Free energy of the Potts lattice gas on the square lattice

The infinite square lattice has a site at each integer (x,y). Bonds join sites that differ by (1,0) or (0,1). Each site is empty (0, with n = 0) or holds a particle a, b or c (n = 1). sᵢⱼ is 1 for two particles of the same species and otherwise 0. The Boltzmann weight has a factor (2/5)^sᵢⱼ for each bond and 5^nᵢ for each site. Bound κ = lim Z^(1/N), where Z sums these weights on a rectangle of N sites with free boundaries. The free energy per site is −kT ln κ.

Bounds are rounded outwards (lower ones down, upper ones up), and the gaps between them come from the printed numbers.

Let λₙ and μₙ be the growth factors of Z per row on an open strip and on a cylinder, with rows of n sites. Building Z column by column instead uses a matrix S that is symmetric, because the weights are mirror symmetric. Rayleigh's principle for S, with half of a strip as trial vector, gives κ^(n−m) ≥ λₙ/λₘ for odd m < n, and tr Sⁿ gives κⁿ ≤ μₙ for even n (Calkin–Wilf).

Each growth factor is the top eigenvalue of a transfer matrix T. Rows equivalent under spatial symmetry, exchanging b with c or exchanging a with b form one class. Entry (i, j) sums the weights of all rows of class j that can follow one of class i.

Strip of 1, on 0, a: T = [1 15; 1 12], so λ₁ = (13 + √181)/2 ≈ 13.227.
Strip of 2, on 00, 0a, aa, ab: 5T = [5 150 150 750; 5 135 120 600; 5 120 108 450; 5 120 90 495] maps (43, 35, 28, 29) to (31415, 25700, 20489, 21290), so 31415/43 ≤ 5λ₂ ≤ 25700/35. Numerically, λ₂ ≈ 146.77.
Cylinder of 2, joined both ways round, on 00, 0a, aa, ab: 25T = [25 750 300 3750; 25 675 240 3000; 25 600 216 2250; 25 600 180 2475] maps (51, 42, 33, 35) to (173925, 142545, 112353, 119040), so 142545/42 ≤ 25μ₂ ≤ 173925/51. Numerically, μ₂ ≈ 136.00.

Each eigenvalue lies between a Rayleigh quotient and the largest ratio (Tv)ᵢ/vᵢ of a positive vector (Collatz–Wielandt), and what follows uses those enclosures unrounded, or the exact values. The table takes the best m, and gives the least gap so far in ln κ over the estimated entropy, Δ ≈ 1.2 per site. The time at n = 5 includes finding μ₅.
n | m | κ ≥ | κ ≤ | gap/Δ | time
2 | 1 | 11.0961 | 11.6618 | 4.1% | <0.01 s
3 | 1 | 11.1154 | – | 4.0% | <0.01 s
4 | 3 | 11.1340 | 11.1532 | 0.14% | <0.01 s
5 | 3 | 11.1340 | – | 0.14% | 0.02 s
6 | 5 | 11.1340 | 11.1352 | 0.0090% | 0.1 s
7 | 5 | 11.1340 | – | 0.0090% | 0.09 s
8 | 7 | 11.134065 | 11.134144 | 0.00059% | 2 s
9 | 7 | 11.134065 | – | 0.00059% | 2 s

Parity matters here: λ₃/λ₂ = 11.13484 exceeds κ and μ₃^(1/3) = 11.039 is below κ. The trial vector may also weight the states 0, a, b, c along each side of the strip: (6, 5, 5, 5) lifts √(λ₃/λ₁) from 11.1154 to 11.1330, and (7, 6, 6, 6) lifts √(λ₅/λ₃) from 11.1340568 to 11.1340627.

Altogether 11.134065 ≤ κ ≤ 11.134144, so 2.4100093 ≤ ln κ ≤ 2.4100165. With all weights raised to the powers 1 ∓ 0.01, μ₈ gives κ ≤ 11.002633 and κ ≤ 11.267605. As ln κ is convex in that power, chords to κ ≥ 11.134065 bound its slope, the mean log weight per site: 1.1874 ≤ ⟨ln w⟩ ≤ 1.1923. So the entropy has 1.2177 ≤ ln κ − ⟨ln w⟩ ≤ 1.2227.